Barta bounds for the 4fσ level of OB¹²⁺ at R = 1.5

An electron in ℝ³ has H = −½Δ − 8/r_A − 5/r_B in atomic units, with A and B fixed 1.5 apart. With ξ = (r_A+r_B)/1.5 and η = (r_B−r_A)/1.5, 4fσ is f(ξ)g(η), where f has no node and g has 3 nodes. We enclose its energy E without any integral.

Bounds are rounded outwards (lower ones down, upper ones up). Gaps come from the printed bounds.

For E = −(8/9)p², 2r_Ar_B(H−E) acts on fg as the sum of
X = −(ξ²−1)∂² − 2ξ∂ + p²(ξ²−1) − 19.5ξ and Y = −(1−η²)∂² + 2η∂ + p²(1−η²) − 4.5η.
X's lowest eigenvalue α and Y's fourth β grow with p and cancel at 4fσ, so α + β ≥ 0 at some p proves E ≥ −(8/9)p². Barta's inequality, applied between the nodes, keeps them within the ranges of Xf/f and Yg/g for trial functions with the right numbers of nodes. These ratios have poles unless Xf and Yg vanish at the nodes.

From below, take p = 3.5, t = (ξ−1)/(ξ+1) in [0,1), and f = (ξ+1)^(1.79) e^(−3.5ξ). Then Xf/f has the term (7×2.79 − 19.5)ξ ≥ 0.03, and the rest is −14.32 − 3.204t, which runs from −14.320 at t = 0 to −17.524 at 1. Adding the ξ term's 0.03, α ≥ −17.50.
Put g = (η+0.8)(η−0.24)(η−0.88)exp(∫v dη) with v = ℓ + (η+0.8)(η−0.24)(η−0.88)(−0.2), where ℓ ≈ 0.513 + 1.437η − 0.045η² has the least degree that makes Yg vanish at −0.8, 0.24 and 0.88. Then Yg/g = 12.25 − 4.5η − 12.25η² − (1−η²)(1.804 + 1.547η + 1.896η² − 0.133η³ − 0.629η⁴ − 0.007η⁵ + 0.04η⁶) + 2η(0.480 + 1.574η + 0.019η² − 0.2η³) − (−7.675 − 3.882η − 10.068η² + 0.016η³ + 1.2η⁴), the last bracket coming from differentiating the factor (η+0.8)(η−0.24)(η−0.88). That is
18.121 − 1.206η + 0.875η² + 1.702η³ + 0.925η⁴ − 0.125η⁵ − 0.669η⁶ − 0.007η⁷ + 0.04η⁸,
whose turning and end values are 18.929 at η = −1, 19.032 at −0.84, 17.889 at 0.32 and 19.654 at 1. So β ≥ 17.88, α + β ≥ 0.38, and E ≥ −(8/9)(3.5)² ≥ −10.9. Here and below, coefficients are shown rounded, but each step and value uses the exact ones.

From above, take p = 2.8, and f = (ξ+1)^(2.48) e^(−2.8ξ). Then Xf/f has the term (5.6×3.48 − 19.5)ξ ≤ −0.012, and the rest is −16.368 − 6.150t, which runs from −16.368 at t = 0 to −22.518 at 1. Adding the ξ term's −0.012, α ≤ −16.38.
Put g = (η+0.76)(η−0.21)(η−0.86)exp(∫v dη) with v = ℓ + (η+0.76)(η−0.21)(η−0.86)(−0.1), where ℓ ≈ 0.563 + 0.817η − 0.160η² has the least degree that makes Yg vanish at −0.76, 0.21 and 0.86. Then Yg/g = 7.84 − 4.5η − 7.84η² − (1−η²)(1.182 + 0.708η + 0.333η² − 0.338η³ − 0.159η⁴ + 0.026η⁵ + 0.01η⁶) + 2η(0.549 + 0.880η − 0.129η² − 0.1η³) − (−9.577 − 4.284η − 5.530η² + 0.838η³ + 0.6η⁴)
= 16.235 + 0.174η + 0.300η² − 0.051η³ − 0.307η⁴ − 0.363η⁵ − 0.169η⁶ + 0.026η⁷ + 0.01η⁸,
whose turning and end values are 16.283 at η = −1, 16.210 at −0.30, 16.363 at 0.57 and 15.854 at 1. So β ≤ 16.37, α + β ≤ −0.01, and E ≤ −(8/9)(2.8)² ≤ −6.96.

At p = 3.5, β's floor 17.88 becomes 16.49 with the node −0.8 at −0.85, 15.37 with the node −0.8 at −0.75, 16.72 with the node 0.24 at 0.19, 17.81 with the node 0.24 at 0.29, 10.85 with the node 0.88 at 0.83, 8.37 with the node 0.88 at 0.93 and 18.12 without the coefficient −0.2. A floor can rise here because the certificate's numbers were rounded. Without (ξ+1)^(1.79), Xf/f would fall like −12.5ξ and give no bound.

Tuning p, the nodes and the polynomials in the two exponents, of the listed degrees in t and η, gives these bounds on E. It starts from a fit to the finite-difference results below. The slack is how far the floors lie under α and β at the true p.
degrees | lower | upper | gap/(−E) | slack under α, β | time
0, 3 | −10.3 | −7.0 | 44% | 5, 0.1 | 0.2 s
0, 4 | −10.2 | −7.0 | 42% | 5, 0.02 | 0.2 s
1, 5 | −7.59 | −7.45 | 1.8% | 0.02, 0.002 | 0.1 s
1, 6 | −7.59 | −7.45 | 1.8% | 0.02, 0.001 | 0.2 s
2, 7 | −7.5766 | −7.5714 | 0.069% | 0.006, 6×10⁻⁵ | 0.1 s
3, 9 | −7.57259 | −7.57225 | 0.0045% | 7×10⁻⁵, 2×10⁻⁶ | 0.2 s
4, 11 | −7.572542 | −7.572524 | 0.00024% | 2×10⁻⁵, <10⁻⁶ | 0.5 s

Finite differences, uncertified, give E ≈ −7.57253 and α = −β ≈ −16.59, with g vanishing at η ≈ −0.765, 0.215 and 0.864.